Exactly solvable pieces for the spin-1/2 Heisenberg model on a bond-depleted body-centred cubic lattice, J = (1, 1/2, 2/3)

Spins 1/2 sit on an infinite body-centred cubic lattice with 1/4 of its bonds removed. Its 3D cell has four sites (A, B1, B2, C), and B1(−1,0,0) is B1 shifted by (−1,0,0) cells. Each cell's twelve bonds form three symmetry classes:
class 1, J₁ = 1: A–B1(−1,0,0), A–B1(−1,1,0), A–B2(1,0,0), A–B2(1,0,−1) (making sheets)
class 2, J₂ = 1/2: A–B1, A–B1(0,1,0), A–B2, A–B2(0,0,−1) (making sheets)
class 3, J₃ = 2/3: B1–C, B1–C(0,0,−1), B2–C, B2–C(0,1,0) (making sheets)
H = Σ J Sᵢ·Sⱼ counts each bond once, with ħ = 1. Bound the ground-state energy per site, e.

Decimal bounds are rounded outwards (lower ones down, upper ones up). Gaps and percentages come from the printed numbers.

Let cₖ be the mean of ⟨S·S⟩ over class k. The classes have 1, 1 and 1 bonds per site, so e = c₁ + (1/2)c₂ + (2/3)c₃. An operator inequality on a small piece, averaged over its symmetry copies, constrains c₁, c₂ and c₃ in any state. Minimizing e under such constraints gives a lower bound. A piece's sites are numbered as listed, and a sum of spins shares its letter with its quantum number.

Single bonds allow −3/4 ≤ c₁, c₂, c₃ ≤ 1/4, so e ≥ −13/8, with the optimum c = (−3/4, −3/4, −3/4).

Stars.
(a) On the four-arm star {A, B1(−1,0,0), B2(1,0,0), B1(−1,1,0), B2(1,0,−1)}, K = S₂+S₃+S₄+S₅ and T = S₁+K give S₁·K = (1/2)T(T+1) − (1/2)K(K+1) − 3/8, with minimum −3/2 at (K, T) = (2, 3/2) (next −1 at (1, 1/2), then 0 at (0, 1/2)). Its four bonds of class 1 give 4c₁ ≥ −3/2, which the last optimum's −3 violates.
(b) The four-arm star {C, B1, B2, B1(0,0,1), B2(0,−1,0)} has the levels of (a). Its four bonds of class 3 give 4c₃ ≥ −3/2, which the last optimum's −3 violates.
(c) On the six-arm star {B1, A, C, A(1,0,0), A(0,−1,0), C(0,0,−1), A(1,−1,0)}, K = S₂+…+S₇ and T = S₁+K give S₁·K = (1/2)T(T+1) − (1/2)K(K+1) − 3/8, with minimum −2 at (K, T) = (3, 5/2) (next −3/2 at (2, 3/2), then −1 at (1, 1/2)). Its bonds 1–4, 1–7 (class 1), 1–2, 1–5 (class 2) and 1–3, 1–6 (class 3) give 2c₁ + 2c₂ + 2c₃ ≥ −2, which the last optimum's −9/2 violates.
By (a), (b) and (c), e = (1/8)(4c₁) + (1/24)(4c₃) + (1/4)(2c₁ + 2c₂ + 2c₃) ≥ −3/16 − 1/16 − 1/2 = −3/4, now at c = (−3/8, −1/4, −3/8).

Complete multipartite pieces.
(d) On the complete bipartite graph of 2 + 4 sites {A, A(1,0,0), B1, B1(0,1,0), B2(1,0,0), B2(1,0,−1)}, K = S₁+S₂, L = S₃+S₄+S₅+S₆ and T = K+L give K·L = (1/2)T(T+1) − (1/2)L(L+1) − (1/2)K(K+1), with minimum −3 at (K, L, T) = (1, 2, 1) (next −2 at (1, 1, 0)). Its bonds 1–5, 1–6, 2–3, 2–4 (class 1) and 1–3, 1–4, 2–5, 2–6 (class 2) give 4c₁ + 4c₂ ≥ −3, which the last optimum's −5/2 satisfies.
They gain nothing, as c = (−3/8, −1/4, −3/8) still satisfies both inequalities kept for these pieces. The other is 2c₂ + 2c₃ ≥ −2, from equal weights on the square {A, C, B1, B2} (opposite corners first).

Trial states give upper bounds.
Put B1 and B2 down and A and C up in every cell. Then 4 of 4, 4 of 4 and 4 of 4 bonds are antiparallel, so c = (−1/4, −1/4, −1/4) and e ≤ −13/24 < −0.5416.
On each antiparallel bond, with i up and j down, now apply exp(−2iθ SˣᵢSʸⱼ), and write s = sin θ, u = cos θ. These gates commute, and a partner of spin S shortens a site's mean spin by u^(2S). Summing 2S over a site's partners gives m = 8 (A), 6 (B1, B2) and 4 (C). With g = uᵐ⁻¹, a gated bond's ⟨S·S⟩ is multiplied by gᵢgⱼ + s(gᵢ + gⱼ):
  c₁ = −(1/4)u¹² − (1/4)su⁵ − (1/4)su⁷
  c₂ = −(1/4)u¹² − (1/4)su⁵ − (1/4)su⁷
  c₃ = −(1/4)u⁸ − (1/4)su³ − (1/4)su⁵
At s = 0.17, c ≈ (−0.2875, −0.2875, −0.3025) and e ≤ −0.6329.

Each row keeps the pieces above it, except in the last column. Gaps run from the exact fractions above to the −0.6329 of the gated state, relative to its magnitude.
pieces added | inequalities kept for these pieces (the strongest for each left side) | e ≥ | gap | e ≥ from these and single bonds
single bonds | 6 | −1.6250 | 157% | −1.6250
stars | 18 | −0.7500 | 19% | −0.7500
complete multipartite pieces | 2 | −0.7500 | 19% | −1.2500
The last column also rests on:
  for complete multipartite pieces, e = (1/2)c₁ + (2/3)c₃ + (1/8)(4c₁ + 4c₂) ≥ −3/8 − 1/2 − 3/8 = −5/4
Of the inequalities kept in all rows together, 15 aren't printed above, as no bound in the table needs them.

So −0.7500 ≤ e ≤ −0.6329. The gated state leaves slack 0.3500 in (a), 0.2900 in (b) and 0.2450 in (c). Multiplied by 1/8, 1/24 and 1/4, that is 37.4%, 10.3% and 52.3% of the gap of 0.1171. With e ≤ −0.6329, single bonds and the lettered inequalities force −0.375 ≤ c₁ ≤ −0.140; −0.568 ≤ c₂ ≤ −0.015; −0.375 ≤ c₃ ≤ −0.105.